The Hartree–Fock weight in 1H-azepine, from energy moments

1H-Azepine, C₆H₇N, is the planar ring NH–CH–CH–CH–CH–CH–CH, numbered 1 to 7 in that order. The ring atoms lie on a circle in the yz plane, with z pointing from its centre to N1 and numbers increasing from +z towards +y, and outside bonds are radial. Its bonds, and their symmetric copies, are N1–C2 = 1.39, C2–C3 = 1.35, C3–C4 = 1.48, C4–C5 = 1.35, N–H = 1.01 and C–H = 1.09 Å. Ĥ is the Coulomb Hamiltonian of 8 π electrons (42 more are frozen) in 7 orbitals: π₁² π₂² π₃² π₄² of Hartree–Fock (RHF) in cc-pVDZ, and the 3 virtual π combinations closest to the STO-3G space. Its rounded integrals define a finite-basis problem, not the continuum one. Energies are in mEh, with totals counted from E(RHF) = −285.686 Eh. The Fock levels are π₁ −548 (53% on N1), π₂ −412 (32% each on C4 and C5), π₃ −385 (26% each on C3 and C6), π₄ −237 (20% on N1), π₅ 181 (21% each on C2 and C7), π₆ 365 (25% each on C2 and C7) and π₇ 421 (29% each on C4 and C5). Percentages are uncertified weights of orbitals on atoms and, below, of vectors in excitations i → a of the RHF determinant (only the largest are listed).

ψ is the lowest of 254 ¹A₁ states (in C₂v), with energy E₀. Bound w = |⟨Φ|ψ⟩|², for the RHF determinant Φ, from its Lanczos coefficients a_k (diagonal) and b_k, which encode its energy moments, and a sharp floor under the second level. Bounds are rounded outwards. Widths are taken from the printed bounds; other table entries, intermediate steps and diagnostics use unrounded values.

As exceptions, (V/D)², the share of the variance and the share of the slack come from the printed numbers.

The second ¹A₁ level (65% π₄² → π₅²), rounded down, is β = 201. A verified Cholesky factorization of Ĥ − β plus a rank-one term proves that only ψ lies below it (this step needs the whole matrix, and is not timed below). So w is Φ's whole weight below 201. These are the heaviest excitations in ψ, each with the norm V and mean energy D of its part of ĤΦ, and the first-order weight (V/D)² (all uncertified):
excitation | coupling V | energy D | (V/D)² | weight in ψ
π₃ π₄ → π₅ π₆ | 89 | 839 | 0.011 | 0.018
π₂ π₄ → π₅ π₇ | 86 | 912 | 0.0089 | 0.014
π₄² → π₅² | 27 | 368 | 0.0054 | 0.0089
π₃² → π₅² | 57 | 729 | 0.0061 | 0.0059
π₁ π₃ → π₅ π₆ | 62 | 1097 | 0.0032 | 0.0046

Their V² make up 39% of the variance, b₁² = 243.88². With a₁ = 0, Cantelli's inequality gives w ≥ 201²/(201² + 243.88²) ≈ 0.404. Next, a₂ = 813.81, so the Ritz values are 406.905 ∓ √(406.905² + 243.88²) = −67.49 and 881.30. As E₀ is below the first, averaging (Ĥ − 881.30)² in Φ gives w ≤ (243.88² + 881.30²)/948.79² ≈ 0.929 (Gauss). For the other side, the pivots of the Lanczos matrix minus β start from d₁ = −201, with d₂ = 813.81 − 201 + 243.88²/201 = 908.7. Closing the chain with a* = β + b₂²/d₂ = 201 + 375.25²/908.7 = 356.0 makes β an eigenvalue, with the levels −98.7, 201 and 1067.4 (Gauss–Radau) and the lowest eigenvector (1, −0.4046, 0.3340). No spectrum with these moments has less weight below β (Chebyshev–Markov–Stieltjes), so w ≥ 1/(1 + 0.4046² + 0.3340²) ≈ 0.784.

Repeating this for 9 steps (1 ms to find a_k and b_k), the lowest levels also enclose E₀ (Lehmann, Ritz). The last column uses the uncertified w = 0.8984:
k | a_k | b_k | d_k | a* | E₀ ≥ | E₀ ≤ | w ≥ | w ≤ | width/(1 − w)
1 | 0 | 244 | −201 | −95 | −296.0 | 0 | 0.404 | 1 | 5.9
2 | 814 | 375 | 909 | 356 | −98.7 | −67.4 | 0.784 | 0.929 | 1.4
3 | 1427 | 582 | 1071 | 517 | −80.0 | −74.8 | 0.876 | 0.910 | 0.33
4 | 1577 | 822 | 1060 | 838 | −77.6 | −76.1 | 0.892 | 0.904 | 0.12
5 | 1751 | 917 | 913 | 1121 | −77.06 | −76.56 | 0.8964 | 0.9011 | 0.046
6 | 2129 | 944 | 1008 | 1086 | −76.92 | −76.74 | 0.8978 | 0.8997 | 0.019
7 | 1835 | 922 | 749 | 1337 | −76.878 | −76.817 | 0.89818 | 0.89896 | 0.0077
8 | 2127 | 916 | 790 | 1264 | −76.868 | −76.847 | 0.89831 | 0.89861 | 0.0030
9 | 1959 | 781 | 695 | 1078 | −76.8641 | −76.8582 | 0.898362 | 0.898458 | 0.00094

At k = 3, 66% of the slack is in the lower bound, whose spectrum puts 0.052 at 201. The true second level has 0.0072, and the heaviest excited levels have 0.0090 at 559 (17% π₂² → π₅²), 0.0089 at 575 (16% π₂ π₄ → π₅ π₇) and 0.013 at 772 (18% π₂ π₄ → π₅ π₇), uncertified. Lowering β to 62 or −21 would leave w ≥ 0.811 or 0.543. Knowing E₀ = −76.86 would give Eckart's w ≥ 201/277.86 ≈ 0.723, and Gordon's w ≤ 1/(1 + (76.86/243.88)²) ≈ 0.910, and then [0.880, 0.902] at k = 2, [0.8957, 0.8997] at k = 3 and [0.8977, 0.8989] at k = 4.